Quantum Max Cut on a ring of 9 with one edge capped

On 10 qubits, hᵢⱼ = (1 − SWAPᵢⱼ)/2 projects on a singlet. Bound the top eigenvalue λ of Σ hᵢⱼ over the 11 edges 1–2, 1–9, 1–10, 2–3, 2–10, 3–4, 4–5, 5–6, 6–7, 7–8, 8–9.

Bounds are rounded outwards (lower ones down, upper ones up). Percentages come from the printed bounds, and the share of λ that the matching achieves is rounded down.

Any state's score bounds λ from below. A maximum cut, {1,2,4,6,8} | {3,5,7,9,10}, misses 1–2, and scores 10/2 as a product state. Singlets on the matching 1–10, 2–3, 4–5, 6–7, 8–9 leave 1/4 on the other edges, and score 5 + 6/4 = 6.5.

From above, a star of d edges has Σh ≤ (d+1)/2, so the positive parts of 2⟨h⟩ − 1 form a fractional matching. Its dual, yᵢ + yⱼ ≥ 1 with y = 1 on {1,2,4,6,8} (0 elsewhere), gives λ ≤ (11 + 5)/2 = 8.

Squares of Hermitian operators are nonnegative, and expand by h² = h and {hᵢⱼ, hᵢₖ} = (hᵢⱼ + hᵢₖ − hⱼₖ)/2. Images are under (1 2)(3 9)(4 8)(5 7).
  (3 − 2(h₄,₅ + h₅,₆))² = 9 − 6(h₄,₅ + h₅,₆) − 2h₄,₆, weight 1, 2 images
  (3 − 2(h₁,₉ + h₈,₉))² = 9 − 6(h₁,₉ + h₈,₉) − 2h₁,₈, weight 1, 2 images
  (3 − 2(h₁,₂ + h₁,₁₀ + h₂,₁₀))² = 9 − 6(h₁,₂ + h₁,₁₀ + h₂,₁₀), weight 1
The weighted sum is ≥ 0, with constant 2×9 + 2×9 + 9 = 45. Dropping non-edges, each coefficient of −h should reach 6:
  1–2: 6
  1–9, 2–3: 6
  1–10, 2–10: 6
  3–4, 8–9: 6
  4–5, 7–8: 6
  5–6, 6–7: 6
So λ ≤ 45/6 = 7.5.

Diagonalization certifies 7.11322 ≤ λ ≤ 7.11323. Measured from the lower end, the stars are 12% off and these squares 5.4%. At level k of a hierarchy, a semidefinite program finds the best sum of squares of degree-k polynomials in Paulis or swaps:
  Pauli level 1 (25 moments): λ ≤ 9.7022, 36% off
  swap level 1 (351 moments, 0.1 s): λ ≤ 7.2097, 1.4% off
  Pauli level 2 (351 moments, 0.2 s): λ ≤ 7.1225, 0.13% off
  swap level 1 plus products of two edges (750 moments, 0.5 s): λ ≤ 7.11323, <0.001% off

Uncertified ⟨h⟩ at swap level 1 (in brackets, the top eigenstate), for one edge of each symmetry class: 0.24 (0.16) on 1–2, 0.76 (0.76) on 1–9, 0.62 (0.65) on 1–10, 0.67 (0.67) on 3–4, 0.73 (0.71) on 4–5, 0.70 (0.69) on 5–6. The relaxation puts 12.022 on the 36 pairs within {1…9}, where a total spin ≥ 1/2 allows (9 − 1)(9 + 3)/8 = 12. That constraint alone gains almost nothing.

Total spin 5 scores 0. For each lower total spin S, the top eigenvalue, and its bound from swap level 1 with ⟨hS²⟩ = S(S+1)⟨h⟩ imposed:
  S = 4, irrep [9,1], dimension 10 − 1 = 9: x/2 ≈ 2.248, where x⁴ − 10x³ + 33x² − 40x + 13 = 0; bound 2.281
  S = 3, irrep [8,2], dimension 45 − 10 = 35: 4.112; bound 4.406
  S = 2, irrep [7,3], dimension 120 − 45 = 75: 5.639; bound 6.042
  S = 1, irrep [6,4], dimension 210 − 120 = 90: 6.740; bound 6.993
  S = 0, irrep [5,5], dimension 252 − 210 = 42: 7.113; bound 7.199
Only S = 0 has a bound reaching λ.

By the printed squares alone, the matching achieves 6.5/7.5 ≥ 86.6% of λ.